Boundary terms in a cluster bound for the Hubbard model on the three-leg ladder at n = 4/9

Spin-½ electrons move on an infinite one-dimensional lattice with sites A, B and C in each cell. Each cell's bonds, with the far end's cell offset in brackets, are of three types:
  α (legs): A–A(1), C–C(1), with t = 1
  β (legs): B–B(1), with t = 1
  γ (rungs): A–B, B–C, with t = 0.5
Coordination numbers are 3 for A and C, and 4 for B.

  H = −Σ_bonds t T_ij + Σ_sites U d_i,

with T_ij = Σ_σ (c†_iσ c_jσ + h.c.), n_i = n_i↑ + n_i↓ and d_i = n_i↑ n_i↓. Here U = 16. There are n = 4/9 electrons per site, or 4/3 per cell, and e is the ground-state energy per site.

Take the cluster A0 A1 B1 A2 B2 A3, with sites numbered 1 to 6 in that order. Sites are named by position, so B1 is site B of cell 1. Which equalities between the means of equivalent operators raise its lower bound on e most, once the weights of H's own terms are optimized?

Bounds are rounded outwards (lower ones down, upper ones up). Gaps and percentages come from the printed numbers.

Averaging a ground state over the lattice's symmetries keeps its energy and gives equivalent terms equal means. The equivalent sites are A ~ C. So if a cluster operator h has the same total coefficient, for each type of term, as one cell of H − μ Σ n_i, then 3e − (4/3)μ = ⟨h⟩, which is at least the lowest level λ of h over all sectors of particle number and Sᶻ. Each bound has its own best μ, and a cluster's means refer to a mixture of the lowest states of h with the right density. The cluster has the bonds α 12 24 46, β 35, γ 23 45. Equal weights give
  h = −(2/3)(T_12 + T_24 + T_46) − T_35 − 0.5(T_23 + T_45) + 8(d_1 + d_2 + d_3 + d_4 + d_5 + d_6) − μ[0.5(n_1 + n_2 + n_3 + n_4 + n_5 + n_6)],
and e ≥ −0.8992 at μ ≈ −0.58. The largest sector has 400 states. Some of the means that should agree are (uncertified)
  T_12 0.715, T_24 0.582;
  n_1 0.383, n_2 0.482.
The optimized weights, at μ = −0.6, round to
  h = −1.13(T_12 + T_46)/2 − 0.87 T_24 − T_35 − (T_23 + T_45)/2 + 4.44(d_1 + d_6)/2 + 27.56(d_2 + d_4)/2 + 16(d_3 + d_5)/2 + 0.3(n_1 + n_6)/2 + 0.9(n_2 + n_4)/2 + 0.6(n_3 + n_5)/2.
With 0, 1, 2, … electrons the lowest levels are about 0.00, −1.18, −1.851, −1.849, −1.59, −0.69, 0.47, 3.05, 5.75, 13.52, 22.78, 36.43, 51.60. The proved minimum gives e ≥ [−1.8514 − 0.6 × 4/3]/3 = −0.8838. A separate certificate, not shown, has less rounded coefficients, and its own minimum over all particle numbers gives −0.8834.

Upper bounds come from trial states. Uncorrelated sites, filled at random so as to minimize just the on-site terms, have energy 0. A Hartree–Fock state (local spins up to 0.22, a net spin of 0.22 per site) gives e ≤ −0.6541. Matrix-product states of bond dimension 16, 40 and 100 give e ≤ −0.6606, −0.6949 and −0.7113. A gap is the distance from a lower bound to −0.7113, relative to the energy 0.7113 gained over the uncorrelated sites.

If operators F and G are equivalent in the lattice, a multiple of F − G may be added to h, and the best one forces ⟨F⟩ = ⟨G⟩. Below, operators are averaged over the permutations generated by (1 6)(2 4)(3 5). We write S_i for the spin at i, Y_ij = Σ_σ (c†_iσ c_jσ + h.c.)(n_i,−σ − n_j,−σ)², S_ij = ½ c†_i σ c_j + h.c. (σ being the Pauli matrices) and R_kij = c†_k↑ c†_k↓ (c_i↓ c_j↑ + c_j↓ c_i↑) + h.c. For the five types of operator whose means disagree most, among simple ones on up to three orbitals, imposing just the most violated relation gives
  T_25 − T_13, with mean 0.154: e ≥ −0.8733;
  n_2 T_34 − n_2 T_13, with mean 0.091: e ≥ −0.8772;
  n_1 T_34 − n_2 T_56, with mean 0.074: e ≥ −0.8778;
  S_1·S_23 − S_2·S_45, with mean 0.057: e ≥ −0.8779;
  S_1·S_3 − S_2·S_5, with mean 0.049: e ≥ −0.8783.
Each step below makes such trials and keeps the best, reoptimizing all coefficients. An arrow is a translation, and ~ another symmetry.
step | F | G | their sites | ⟨F⟩, ⟨G⟩ before | both after | lower bound | its rise as a share of the starting gap
1 | T_25 | T_13 | A1 B2 → A0 B1 | 0.528, 0.374 | 0.459 | −0.8733 | 5.9%
2 | S_1·S_3 | S_2·S_5 | A0 B1 → A1 B2 | −0.078, −0.121 | −0.104 | −0.8696 | 2.1%
3 | n_1 S_3·S_4 | n_2 S_5·S_6 | A0 B1 A2 → A1 B2 A3 | −0.032, −0.040 | −0.036 | −0.8684 | 0.7%
4 | Y_13 | Y_25 | A0 B1 → A1 B2 | 0.092, 0.084 | 0.087 | −0.8682 | 0.1%
5 | S_2·S_34 | S_2·S_13 | A1 B1 A2 ~ A1 A0 B1 | −0.097, −0.106 | −0.102 | −0.8679 | 0.2%
6 | n_2 S_3·S_4 | n_2 S_1·S_3 | A1 B1 A2 ~ A1 A0 B1 | −0.008, −0.014 | −0.010 | −0.8665 | 0.8%
7 | n_1 n_3 | n_2 n_5 | A0 B1 → A1 B2 | 0.193, 0.188 | 0.189 | −0.8663 | 0.1%
8 | S_1·S_23 | S_2·S_45 | A0 A1 B1 → A1 A2 B2 | −0.086, −0.090 | −0.089 | −0.8660 | 0.2%
9 | R_234 | R_213 | A1 B1 A2 ~ A1 A0 B1 | 0.037, 0.033 | 0.035 | −0.8659 | 0.1%

At step 6 the largest mismatch, 0.009 between n_2 T_56 and n_1 T_34, would have gained 0.0002, against 0.0014 for the one kept.

Optimizing the weights of H's terms imposes 3 relations and gives −0.8834. Whole families, with P_ij = c†_i↑ c†_i↓ c_j↓ c_j↑ + h.c. and X_ij = Σ_σ (c†_iσ c_jσ + h.c.) n_i,−σ, add to that:
family | more relations | lower bound | share of that gap closed
+ S_k·S_ij | 5 | −0.8725 | 6.3%
+ T_ij | 1 | −0.8733 | 5.9%
+ n_k T_ij | 5 | −0.8734 | 5.8%
+ S_i·S_j | 2 | −0.8762 | 4.2%
+ X_ij | 5 | −0.8780 | 3.1%
+ n_k S_i·S_j | 5 | −0.8794 | 2.3%
+ R_kij | 5 | −0.8796 | 2.2%
+ Y_ij | 2 | −0.8800 | 2.0%
+ n_i d_j | 5 | −0.8826 | 0.5%
+ n_i n_j | 2 | −0.8827 | 0.4%
+ d_k T_ij | 5 | −0.8828 | 0.3%
+ P_ij | 2 | −0.8829 | 0.3%
+ the families on up to two orbitals together | 21 | −0.8683 | 8.8%
+ the families on up to three orbitals together | 52 | −0.8648 | 11%
The first eight families' largest mismatches at the optimized weights are S_1·S_23 −0.063 against S_2·S_45 −0.120; T_25 0.528 against T_13 0.374; n_2 T_34 0.172 against n_2 T_13 0.081; S_1·S_3 −0.073 against S_2·S_5 −0.122; X_34 0.060 against X_31 0.041; n_2 S_5·S_6 −0.024 against n_1 S_3·S_4 −0.045; R_324 0.034 against R_312 0.022; Y_25 0.105 against Y_13 0.075.
The families d_i d_j, n_k n_i n_j and d_k S_i·S_j, with eight relations in all, gain next to nothing alone and have no row. The last row took 2 s from a warm start, and the nine chosen relations reach 94% of its gain over their starting point.

The gap 0.1535 of the best bound splits among the terms of H by the difference of their uncertified means:
term | coefficient per site | mean in the bound | in the best trial state | part of the gap
d_i on A and C | 32/3 | 0.00147 | 0.00194 | 0.0050
d_i on B | 16/3 | 0.00262 | 0.00206 | −0.0030
T_ij on α bonds | −2/3 | 0.65505 | 0.62299 | 0.0214
T_ij on β bonds | −1/3 | 0.84900 | 0.56056 | 0.0961
T_ij on γ bonds | −1/3 | 0.52416 | 0.42254 | 0.0339
These approximate parts add up to 0.1534.

Result: −0.8648 ≤ e ≤ −0.7113, a gap of 22%. The lower bound comes from adding the families on up to three orbitals together, by a separate certificate that is not shown. The best mean-field energy found, −0.6541, is too high by 0.0572 to 0.2107.